Building the Kantorovich potential of three electrons on 9 sites of a honeycomb lattice

A finite lattice model has three electrons, at most one per site. Along two unit vectors at 60°, the sites are A (4,0), B (2,1), C (3,1), D (1,2), E (3,2), F (4,2), G (1,3), H (2,3), J (0,4):

      A
   B C
  D   E F
   G H
  J

The Coulomb pair energy 60/r is rounded to w = 60, 35, 30, 23, 20, 17, 15 at squared distances r² = 1, 3, 4, 7, 9, 12, 16. The mean occupations are ρ = A 0.3, B 0.4, C 0.3, D 0.5, E 0.2, F 0.2, G 0.4, H 0.3, J 0.4. A plan is a mixture of configurations (lists of occupied sites) with these means, and V is the least mean repulsion of any plan. No quantum state with these occupations has less.

The pair energies are
   B  C  D  E  F  G  H  J
A 35 60 23 35 30 20 23 15
B    60 60 35 23 35 30 23
C       35 60 35 30 35 20
D          30 20 60 35 35
E             60 35 60 23
F                23 35 17
G                   60 60
H                      35

Given any potential u on the sites, call a configuration's repulsion minus its sum of u its net energy. If c is the lowest of the 84 net energies, averaging gives V ≥ c + Σ u_i ρ_i. Start from the Fermi–Amaldi potential, 2/3 of Σ_{j≠i} w_ij ρ_j, rounded: u = A 52, B 68, C 73, D 67, E 74, F 51, G 75, H 69, J 53. The lowest is BEJ, with c = 81 − 68 − 74 − 53 = −114, so V ≥ −114 + 195.1 = 81.1.

If every lowest configuration has at most k electrons in a set S, but ρ(S) > k, raising u on S by δ gains δ(ρ(S) − k), until a fuller configuration ties. Each step scans many sets for an S with a large gain. It lists the configurations that are lowest, then one that ties with them soonest and its present net energy. A site written twice counts double, and is raised by 2δ.
1. S = DGHJ has ρ = 1.6 but gets 1 from BEJ. ADH has 2 there, at 81 − 52 − 67 − 69 = −107, so δ = 7. Now u = (52, 68, 73, 74, 74, 51, 82, 76, 60), c = −121, V ≥ 85.3.
2. S = ABCDGJ has ρ = 2.3 but gets 2 from ADH, BEJ. CDJ has 3 there, at 90 − 73 − 74 − 60 = −117, so δ = 4. Now u = (56, 72, 77, 78, 74, 51, 86, 76, 64), c = −129, V ≥ 86.5.
3. S = G has ρ = 0.4 but gets none from ADH, BEJ, CDJ. BFG has 1 there, at 81 − 72 − 51 − 86 = −128, so δ = 1. Now u = (56, 72, 77, 78, 74, 51, 87, 76, 64), c = −129, V ≥ 86.9.
4. S = AGJ has ρ = 1.1 but gets 1 from ADH, BEJ, BFG, CDJ. AEG has 2 there, at 90 − 56 − 74 − 87 = −127, so δ = 2. Now u = (58, 72, 77, 78, 74, 51, 89, 76, 66), c = −131, V ≥ 87.1.
5. S = GHJ has ρ = 1.1 but gets 1 from ADH, AEG, BEJ, BFG, CDJ. CHJ has 2 there, at 90 − 77 − 76 − 66 = −129, so δ = 2. Now u = (58, 72, 77, 78, 74, 51, 91, 78, 68), c = −133, V ≥ 87.3.
6. S = BCDEGH has ρ = 2.1 but gets 2 from ADH, AEG, BEJ, BFG, CDJ, CHJ. BEG has 3 there, at 105 − 72 − 74 − 91 = −132, so δ = 1. Now u = (58, 73, 78, 79, 75, 51, 92, 79, 68), c = −135, V ≥ 87.4.
7. S = ABDGGHJJ has ρ = 3.1 but gets 3 from ADH, AEG, BEG, BEJ, BFG, CDJ, CHJ. ABG has 4 there, at 90 − 58 − 73 − 92 = −133, so δ = 2. Now u = (60, 75, 78, 81, 75, 51, 96, 81, 72), c = −141, V ≥ 87.6.

No set is short now, yet the lowest configurations still can't be mixed into ρ. Maximizing over all potentials at once, a linear program, gives u = (60, 75, 77, 86, 75, 51, 106, 86, 78), c = −151 and V ≥ 87.7. Its lowest configurations do yield a plan, which attains that bound:
probability | configuration | repulsion | sum of u
0.3 | CDJ | 35 + 20 + 35 = 90 | 241
0.2 | ADH | 23 + 23 + 35 = 81 | 232
0.2 | BFG | 23 + 35 + 23 = 81 | 232
0.1 | AEG | 35 + 20 + 35 = 90 | 241
0.1 | BEG | 35 + 35 + 35 = 105 | 256
0.1 | BHJ | 30 + 23 + 35 = 88 | 239
Hence V = 0.3·90 + 0.2·81 + 0.2·81 + 0.1·90 + 0.1·105 + 0.1·88 = 87.7, which is 58.53 below the mean field, Σ_{i<j} w_ij ρ_i ρ_j = 146.23. Relative to that 58.53, the gap was 11% initially, 2.1% after step 2, 1.0% after step 4, 0.51% after step 6 and 0.17% after step 7.

Other starting points would have given:
trial potential | u, rounded | lowest | V ≥ | gap
zero | 0, 0, 0, 0, 0, 0, 0, 0, 0 | AFJ | 62 | 44%
the Hartree potential Σ_{j≠i} w_ij ρ_j | 77, 102, 109, 100, 111, 77, 113, 104, 80 | BEG | 71.6 | 28%
the potential of ρ less the one unit of charge nearest the site (its own first) | 45, 66, 67, 70, 63, 44, 77, 64, 49 | BFG | 80 | 13%